Closed walks for free fermions on the infinite square lattice of coupled plaquettes

Each site has one fermion mode, and the number of particles is free. Letters name the sites of a cell, subscripts give the cell's coordinates, and H is the sum of h over all translations. Enclose the ground-state energy per cell, e₀, for
  (a) h = (a₀₀†b₀₀ + c₀₀†d₀₀ + a₀₀†c₀₀ + b₀₀†d₀₀ − b₀₀†a₁₀ − d₀₀†c₁₀ − c₀₀†a₀₁ − d₀₀†b₀₁ + h.c.)
  (b) h = (−a₀₀†b₀₀ − c₀₀†d₀₀ − a₀₀†c₀₀ − b₀₀†d₀₀ − 2b₀₀†a₁₀ − 2d₀₀†c₁₀ − 2c₀₀†a₀₁ − 2d₀₀†b₀₁ + h.c.)

Bounds, including intermediate ones, are rounded outwards (lower ones down, upper ones up). Percentages come from the rounded numbers as printed.

(a) Let T be the one-particle matrix, with traces per cell. Filling its negative levels gives e₀ = (tr T − S)/2, with S = tr |T|. S is bounded through the traces of powers of T, which are sums over closed walks. Here tr T = 0. Applied to each site's unit vector, T, T² and T³ give the nonzero amplitudes (with × marking repeats)
  site a (and b, c, d, in another order): {−1 ×2, 1 ×2}, {−2 ×2, −1 ×4, 2 ×2, 4}, {−9 ×2, −3 ×4, −1 ×2, 1 ×2, 3 ×4, 9 ×2}
Their squared norms add up to tr T² = 4·4 = 16, tr T⁴ = 4·36 = 144 and tr T⁶ = 4·400 = 1600. By Hölder's inequality, √((tr T²)³/tr T⁴) ≤ S ≤ √(n tr T²) for n sites. That is √(16³/144) ≤ S ≤ √(4·16), or 5.3333 ≤ S ≤ 8.

By the rows' sums of absolute values, every level has a size x between 0 and 4. Sum over the levels a polynomial that is nonnegative there, and whose only odd power is x:
  (2x − 3)²(4 − x)(x + 7) = −4x⁴ + 139x² − 363x + 252, so S ≤ (−4·144 + 139·16 + 252·4)/363 = 2656/363 ≤ 7.3169
  (2x² − 9x + 8)²(4x² + 36x + 97) = 16x⁶ − 456x⁴ + 6033x² − 11664x + 6208, so S ≤ (16·1600 − 456·144 + 6033·16 + 6208·4)/11664 = 5081/729 ≤ 6.9699
  x(2x − 5)²(4 − x)(36x² + 324x + 845) = −144x⁶ + 4504x⁴ − 56325x² + 84500x, so S ≥ (144·1600 − 4504·144 + 56325·16)/84500 ≥ 5.7162
Finally, e₀ = −S/2.

Hence −3.4850 ≤ e₀ ≤ −2.8581, a gap of 22% of the upper bound's depth below the spectrum's mean (at 0). A grid of wavevectors gives −3.242 (uncertified).

(b) Here tr T = 0. Applied to each site's unit vector, T, T² and T³ give the nonzero amplitudes
  site a (and b, c, d): {−2 ×2, −1 ×2}, {2 ×5, 4 ×2, 8, 10}, {−42 ×2, −24 ×2, −12 ×4, −6 ×4, −4 ×2, −2 ×2}
So tr T² = 4·10 = 40, tr T⁴ = 4·216 = 864 and tr T⁶ = 4·5440 = 21760. By Hölder's inequality, √(40³/864) ≤ S ≤ √(4·40), or 8.6066 ≤ S ≤ 12.6492.

Now x ≤ 6:
  (2x − 5)²(6 − x)(x + 11) = −4x⁴ + 339x² − 1445x + 1650, so S ≤ (−4·864 + 339·40 + 1650·4)/1445 ≤ 11.5599
  (x² − 7x + 9)²(x² + 14x + 58) = x⁶ − 71x⁴ + 2203x² − 6174x + 4698, so S ≤ (21760 − 71·864 + 2203·40 + 4698·4)/6174 ≤ 10.9051
  x(x − 4)²(6 − x)(7x² + 98x + 400) = −7x⁶ + 524x⁴ − 16192x² + 38400x, so S ≥ (7·21760 − 524·864 + 16192·40)/38400 = 2713/300 ≥ 9.0433
Finally, e₀ = −S/2.

Hence −5.4526 ≤ e₀ ≤ −4.5216, a gap of 21% of the upper bound's depth below the spectrum's mean (at 0). A grid of wavevectors gives −5.041.